Ising model on the stretched diamond lattice, with J₁, J₂, J₃, J₄, J₄′ and J₅

The infinite stretched diamond lattice has sites (0,0,0), (1,1,1), repeated with periods (2,2,0), (2,−2,0) and (2,0,2), with metric R² = x² + y² + 3z². Each site has a spin σ = ±1, and H = Σ J σᵢσⱼ, counting each pair once, with couplings labelled by symmetry class.

class | R² | example | pairs per site
1 | 5 | (0,0,0) to (1,1,1) | 2
2 | 8 | (0,0,0) to (2,2,0) | 2
3 | 13 | (0,0,0) to (−3,1,1) | 4
4 | 16 | (0,0,0) to (2,0,2), Δz = ±2 | 4
4′ | 16 | (0,0,0) to (4,0,0), Δz = 0 | 2
5 | 21 | (0,0,0) to (3,3,1) | 2

Bound the ground-state energy per site, E₀, for (J₁, J₂, J₃, J₄, J₄′, J₅) = (−20, 8, 8, 1, −3, 2), (3, −1, −2, 2, −1, 1), (4, 1, 1, 1, 1, −1) and (−20, 14, 1, 5, 1, 5).

With spatial averages C = ⟨σᵢσⱼ⟩, the energy per site is E = 2J₁C₁ + 2J₂C₂ + 4J₃C₃ + 4J₄C₄ + 2J₄′C₄′ + 2J₅C₅. An inequality that holds in every state of a small cluster can be averaged over all the cluster's symmetry images. That makes it a linear constraint on these moments in any configuration, periodic or not. Below, a, b, c, … are the values on a cluster's sites, in order, and brackets give the classes of their pairs. Each step adds a constraint that the last optimum violates, and minimizes E again. The steps were picked from a wider search, with the final certificate known.

For (−20, 8, 8, 1, −3, 2), E = −40C₁ + 16C₂ + 32C₃ + 4C₄ − 6C₄′ + 4C₅. Term by term, E ≥ −102 at the moments (C₁, C₂, C₃, C₄, C₄′, C₅) = (1, −1, −1, −1, 1, −1).
On the triangle a (0,0,0), b (2,2,0), c (1,1,1) [ac, bc in class 1; ab in 2], ⟨(a+b−c)²⟩ = 3 − 4C₁ + 2C₂ ≥ 1, as the sum is odd, so L₁ = 1 − 2C₁ + C₂ ≥ 0. It was −2 at the last optimum; now linear programming gives E ≥ −70 at (1, 1, −1, −1, 1, −1).
On the triangle a (0,0,0), b (4,0,0), c (1,1,1) [ac in 1; bc in 3; ab in 4′], (b+c−a)² ≥ 1 gives L₂ = 1 − C₁ + C₃ − C₄′ ≥ 0. It was −2; now E ≥ −58 at (1, 1, −1, −1, −1, −1).
On (0,0,0), (1,1,1), (2,0,2) [ab, bc in 1; ac in 4], (a−b+c)² ≥ 1 gives L₃ = 1 − 2C₁ + C₄ ≥ 0. It was −2; now E ≥ −56 at (0, −1, −1, −1, 0, −1).
On (0,0,0), (2,2,0), (3,−1,1) [ab in 2; ac, bc in 3], (a+b+c)² ≥ 1 gives L₄ = 1 + C₂ + 2C₃ ≥ 0. It was −2; now E ≥ −50 at (1, 1, −1, 1, −1, −1).
On (0,0,0), (1,1,1), (−2,0,2) [ab in 1; bc in 3; ac in 4], (b+c−a)² ≥ 1 gives L₅ = 1 − C₁ + C₃ − C₄ ≥ 0. It was −2; now E ≥ −40 at (1/2, 0, −1/2, 0, 0, −1).
On (0,0,0), (1,1,1), (3,3,1) [ab in 1; bc in 2; ac in 5], (a−b+c)² ≥ 1 gives L₆ = 1 − C₁ − C₂ + C₅ ≥ 0. It was −1/2; now E ≥ −38 at (1/2, 0, −1/2, 0, 0, −1/2).
On a (0,0,0), b (2,2,0), c (1,1,1), d (−1,3,1), e (2,0,2) [ac, bc, ce in 1; ab, cd in 2; ad, bd in 3; ae, be in 4; de in 5], ⟨(a+b−c+d+e)²⟩ = 5 − 6C₁ + 4C₃ + 4C₄ + 2C₅ ≥ 1, so L₇ = 2 − 3C₁ + 2C₃ + 2C₄ + C₅ ≥ 0. It was −1; now E ≥ −34 at (1/2, 0, −1/2, 0, 0, 1/2).
The certificate is E + 34 = 9L₁ + 6L₂ + 7L₄ + 4L₅ + 4L₇, in which no term is negative. From above, a search of periodic cells suggests σ = −1 only where y ≡ 0, 1, 5 mod 6 (6-site cell). Per cell 4 of 12, 8 of 12, 16 of 24, 8 of 24, 4 of 12 and 12 of 12 pairs are antiparallel, and the moments are (1/3, −1/3, −1/3, 1/3, 1/3, −1), so E₀ = −34.
Relative to the ordering energy (a uniformly random configuration’s energy minus this one’s), 34, the gap went 200%, 106%, 71%, 65%, 47%, 18%, 12%, 0, and dropping one constraint reopens it to 35% (L₁), 18% (L₂), 41% (L₄), 24% (L₅) or 12% (L₇). The simpler choice of σ = −1 only where x + y − z ≡ 0, 1 mod 8 (4-site cell) has moments (1/2, 0, −1/2, 0, −1, 1/2), so the certificate's nonzero term is L₂ = 1, and it lies 6·1 = 6 above the lower bound.

For (3, −1, −2, 2, −1, 1), E = 6C₁ − 2C₂ − 8C₃ + 8C₄ − 2C₄′ + 2C₅. With L₁ to L₇, E ≥ −28 at (−1, 1, 1, −1, 1, −1).
On (0,0,0), (−3,1,1), (0,2,2) [ab, bc in 3; ac in 4], (a−b+c)² ≥ 1 gives L₈ = 1 − 2C₃ + C₄ ≥ 0. It was −2; now E ≥ −20 at (−1, 1, 0, −1, 1, −1).
On the sites of L₃, (a+b+c)² ≥ 1 gives L₉ = 1 + 2C₁ + C₄ ≥ 0. It was −2; now E ≥ −12 at (−1, 1, 1, 1, 1, −1).
The certificate is E + 12 = 2L₆ + 4L₈ + 4L₉ + 2(1 − C₄′). Take σ = −1 only where z ≡ 0, 1 mod 4 (4-site cell). Per cell 4 of 8, 0 of 8, 8 of 16, 16 of 16, 0 of 8 and 4 of 8 pairs are antiparallel, and the moments are (0, 1, 0, −1, 1, 0), so E₀ = −12.
Relative to the ordering energy, 12, the gap went 133%, 67%, 0, and dropping one constraint reopens it to 15% (L₆), 67% (L₈) or 67% (L₉). The simpler choice of σ = −1 only where x ≡ 1 mod 2 (2-site cell) has moments (−1, 1, −1, 1, 1, −1), so the certificate's nonzero term is L₈ = 4, and it lies 4·4 = 16 above the lower bound.

For (4, 1, 1, 1, 1, −1), E = 8C₁ + 2C₂ + 4C₃ + 4C₄ + 2C₄′ − 2C₅. With L₁ to L₉, E ≥ −10 at (−1, −1, 0, 1, −1, 1).
On the sites of L₂, (a+b+c)² ≥ 1 gives L₁₀ = 1 + C₁ + C₃ + C₄′ ≥ 0. It was −1, but (0, −1, 0, −1, −1, 1) still reaches −10.
On (0,0,0), (4,0,0), (2,0,2) [ac, bc in 4; ab in 4′], (a+b+c)² ≥ 1 gives L₁₁ = 1 + 2C₄ + C₄′ ≥ 0. It was −2; now E ≥ −46/5 at (−2/5, −1, 0, −1/5, −3/5, 1).
On the sites of L₁, (a+b+c)² ≥ 1 gives L₁₂ = 1 + 2C₁ + C₂ ≥ 0. It was −4/5; now E ≥ −26/3 at (−1/3, −1/3, −1/3, −1/3, −1/3, 1).
On a (1,−1,−1), b (3,1,−1), c (0,0,0), d (4,0,0), e (2,2,0), f (3,−1,1), g (1,1,1) [ac, bd, be, cg, df, eg in 1; ab, ce, de, fg in 2; ad, ae, bc, cf, dg, ef in 3; af, ag, bf, bg in 4; cd in 4′], ⟨(a+b+c+d+e+f+g)²⟩ = 7 + 12C₁ + 8C₂ + 12C₃ + 8C₄ + 2C₄′ ≥ 1, so L₁₃ = 3 + 6C₁ + 4C₂ + 6C₃ + 4C₄ + C₄′ ≥ 0. It was −4; now E ≥ −62/9 at (−4/9, −1/9, 2/9, −1/9, −7/9, 1).
On the sites of L₆, (a+b−c)² ≥ 1 gives L₁₄ = 1 + C₁ − C₂ − C₅ ≥ 0. It was −1/3; now E ≥ −134/21 at (−1/3, −1/3, 5/21, −1/21, −19/21, 1).
On a (0,0,0), b (1,1,1), c (−1,3,1), d (3,3,1), e (2,0,2) [ab, be in 1; bc, bd in 2; ac, de in 3; ae in 4; cd in 4′; ad, ce in 5], ⟨(a+b−c−d+e)²⟩ = 5 + 4C₁ − 4C₂ − 4C₃ + 2C₄ + 2C₄′ − 4C₅ ≥ 1, so L₁₅ = 2 + 2C₁ − 2C₂ − 2C₃ + C₄ + C₄′ − 2C₅ ≥ 0. It was −10/7; now E ≥ −274/51 at (−1/3, −1/3, −5/51, 19/51, −29/51, 1).
On a (1,−1,−1), b (2,−2,0), c (0,0,0), d (4,0,0), e (2,2,0), f (3,−1,1), g (1,1,1) [ab, ac, bf, cg, df, eg in 1; bc, bd, ce, de, fg in 2; ad, ae, bg, cf, dg, ef in 3; af, ag in 4; be, cd in 4′], ⟨(a+b+c+d+e+f+g)²⟩ = 7 + 12C₁ + 10C₂ + 12C₃ + 4C₄ + 4C₄′ ≥ 1, so L₁₆ = 3 + 6C₁ + 5C₂ + 6C₃ + 2C₄ + 2C₄′ ≥ 0. It was −28/17; now E ≥ −5 at (−1/2, 0, 0, 0, 0, 1/2).
The certificate is E + 5 = (1/4)L₉ + (7/12)L₁₃ + (1/2)L₁₄ + (3/4)L₁₅ + (1/3)L₁₆. Take σ = −1 only where 3x + z ≡ 0, 2 mod 8 (8-site cell). Per cell 12 of 16, 8 of 16, 16 of 32, 16 of 32, 8 of 16 and 4 of 16 pairs are antiparallel, which matches the optimum, so E₀ = −5.
Relative to the ordering energy, 5, the gap went 100%, 100%, 84%, 73%, 38%, 28%, 7.5%, 0, and dropping one constraint reopens it to 1.5% (L₉), 20% (L₁₃), 20% (L₁₄), 20% (L₁₅) or 7.5% (L₁₆). For general couplings the multipliers are (5J₁ − 10J₂ + 4J₃ − 4J₄ + 6J₄′ + 15J₅)/4 on L₉, 2J₂ − 2J₃ − 2J₄′ − 2J₅ on L₁₂, (10J₂ + 20J₄ − 5J₁ − 4J₃ − 14J₄′ − 15J₅)/12 on L₁₃, (J₁ − 2J₂ + 4J₃ − 4J₄ − 2J₄′ − J₅)/2 on L₁₄, (2J₂ + 4J₄ + 2J₄′ − J₁ − 4J₃ − 3J₅)/4 on L₁₅ and (J₁ − 2J₂ + 2J₃ − 4J₄ + 4J₄′ + 3J₅)/3 on L₁₆. Varying J₃ alone, the proof holds for 3/4 ≤ J₃ ≤ 1.

For (−20, 14, 1, 5, 1, 5), E = −40C₁ + 28C₂ + 4C₃ + 20C₄ + 2C₄′ + 10C₅. With L₁ to L₁₆, E ≥ −2612/57 at (7/57, −43/57, 13/57, −31/57, 5/57, −1).
On a (0,0,0), b (2,2,0), c (1,1,1), d (2,0,2), e (0,2,2) [ac, bc, cd, ce in 1; ab, de in 2; ad, ae, bd, be in 4], ⟨(a+b−c+d+e)²⟩ = 5 − 8C₁ + 4C₂ + 8C₄ ≥ 1, so L₁₇ = 1 − 2C₁ + C₂ + 2C₄ ≥ 0. It was −62/57; now E ≥ −37 at (1/16, −7/8, 1/2, 0, −1, −1).
On a (−2,−2,0), b (0,0,0), c (2,2,0), d (−1,−1,1), e (−3,1,1), f (1,1,1), g (−1,3,1), k (0,−2,2), l (−2,0,2), m (2,0,2), o (0,2,2), p (−1,1,3), add these lines, whose means follow the arrows:
  −(ad + bd + bf + cf + dl + el + fo + go) → −8C₁
  3km + 2eg + ab + bc + de + fg + kl + lo + mo → 12C₂
  2(kp + mp) → 4C₃
  2(ep + gp) + ak + al + bk + bl + bm + bo + cm + co → 12C₄
  ko + lm → 2C₄′
  4(ek + gm) → 8C₅
  2(em + gk) − 2(ag + ce) → 0, in a further class 6, with R² = 29
  ao + cl − (am + ck) → 0, in a further class 7, with R² = 32
Over 2¹² states the least sum is −14, so L₁₈ = 7 − 4C₁ + 6C₂ + 2C₃ + 6C₄ + C₄′ + 4C₅ ≥ 0. It was −5/2; now E ≥ −32 at (1/3, −1/3, 0, 0, 1/3, −1).
On a (1,−1,−1), b (−1,1,−1), c (3,1,−1), d (1,3,−1), e (2,−2,0), f (0,0,0), g (4,0,0), k (−2,2,0), l (2,2,0), m (0,4,0), o (−1,−1,1), p (1,1,1), r (3,3,1), s (2,0,2), t (0,2,2), add:
  −2(ae + bk + cg + dm + fo + lr + ps + pt) − 3(af + bf + cl + dl) − 4(fp + lp) → −36C₁
  6(ac + bd + eg + km) + 2(ab + cd + fl + op + pr + st) + ef + fk + gl + lm → 40C₂
  2(ep + gp + kp + mp) − (al + bl + cf + df) − 2(ag + bm + ce + dk) → −4C₃
  6(ap + bp + cp + dp) + 2(ao + bo + cr + dr + es + fs + ft + gs + kt + ls + lt + mt) → 48C₄
  el + fg + fm + kl → 4C₄′
  8(ak + be + cm + dg) → 32C₅
  4(am + bg + ck + de) − 4(er + go + kr + mo) → 0, in class 6
  2(et + gt + ks + ms) − 2(ar + br + co + do) → 0, in class 7
Over 2¹⁵ states the least sum is −52, so L₁₉ = 13 − 9C₁ + 10C₂ − C₃ + 12C₄ + C₄′ + 8C₅ ≥ 0. It was −1; now E ≥ −2122/67 at (18/67, −31/67, −12/67, 0, 37/67, −56/67).
On the sites of L₁₈, add:
  −2(ad + cf + dl + fo + lp + op) − 4(bd + bf + dk + el + fm + go) → −36C₁
  6km + 4(eg + lo) + 2(ab + bc + df) − 2(de + fg) → 16C₂
  2(be + bg + kp + mp) + ae + cg − 2(dm + fk) − 3(eo + gl) → 0, in class 3
  4(bk + bm) + 3(ak + cm) + 2(al + bl + bo + co + ep + gp) → 26C₄
  −(ko + lm) − 2(dg + ef) → −6C₄′
  8(ek + gm) → 16C₅
  4(em + gk) − 4(ag + ce) → 0, in class 6
  2(ao + cl) − 2(am + ck) → 0, in class 7
Over 2¹² states the least sum is −32, so L₂₀ = 16 − 18C₁ + 8C₂ + 13C₄ − 3C₄′ + 8C₅ ≥ 0. It was −59/67; now E ≥ −6205/196 at (115/392, −81/196, −57/392, 0, 51/196, −325/392).
On the sites of L₁₈, add:
  −(el + go) − 2(ad + bd + bf + cf + dk + dl + fm + fo) → −18C₁
  3km + 2(ab + bc + eg + kl + mo) + lo → 14C₂
  2(kp + mp) + ae + cg → 6C₃
  2(ak + cm + ep + gp) + al + bk + bl + bm + bo + co → 14C₄
  ko + lm → 2C₄′
  4(ek + gm) → 8C₅
  2(em + gk) − 2(ag + ce) → 0, in class 6
  ao + cl − (am + ck) → 0, in class 7
Over 2¹² states the least sum is −18, so L₂₁ = 9 − 9C₁ + 7C₂ + 3C₃ + 7C₄ + C₄′ + 4C₅ ≥ 0. It was −5/196; now E ≥ −443/14 at (2/7, −3/7, −1/7, 0, 2/7, −23/28).
The certificate is E + 443/14 = (307/28)L₁ + (61/28)L₁₇ + (87/70)L₁₈ + (2/7)L₁₉ + (3/70)L₂₀ + (3/5)L₂₁. Take σ = −1 only where 3x − z ≡ 0, 2, 4, 6 mod 16 (16-site cell). Per cell 12 of 32, 24 of 32, 40 of 64, 32 of 64, 8 of 32 and 28 of 32 pairs are antiparallel, and the moments are (1/4, −1/2, −1/4, 0, 1/2, −3/4), so −443/14 ≤ E₀ ≤ −63/2. The gap, (2/7)·(1/2) = 1/7, comes from L₁₉ = 1/2. The search did not close it.
Relative to the ordering energy, 63/2, the gap went 45%, 17%, 1.6%, 0.54%, 0.50%, 0.45%, and dropping one constraint widens it to 62% (L₁), 7.6% (L₁₇), 1.7% (L₁₈), 1.6% (L₁₉), 0.54% (L₂₀) or 0.50% (L₂₁). The simpler choice of σ = −1 only where x + 3y − z ≡ 0, 3, 4, 7 mod 16 (8-site cell) has moments (1/4, −1/2, −1/4, 0, 0, −1/4), so the certificate's nonzero terms are L₁₈ = 3/2, L₁₉ = 4, L₂₀ = 11/2 and L₂₁ = 3/2, and it lies (87/70)·(3/2) + (2/7)·4 + (3/70)·(11/2) + (3/5)·(3/2) = 29/7 above the lower bound.

The searches whose results were kept took 2 s.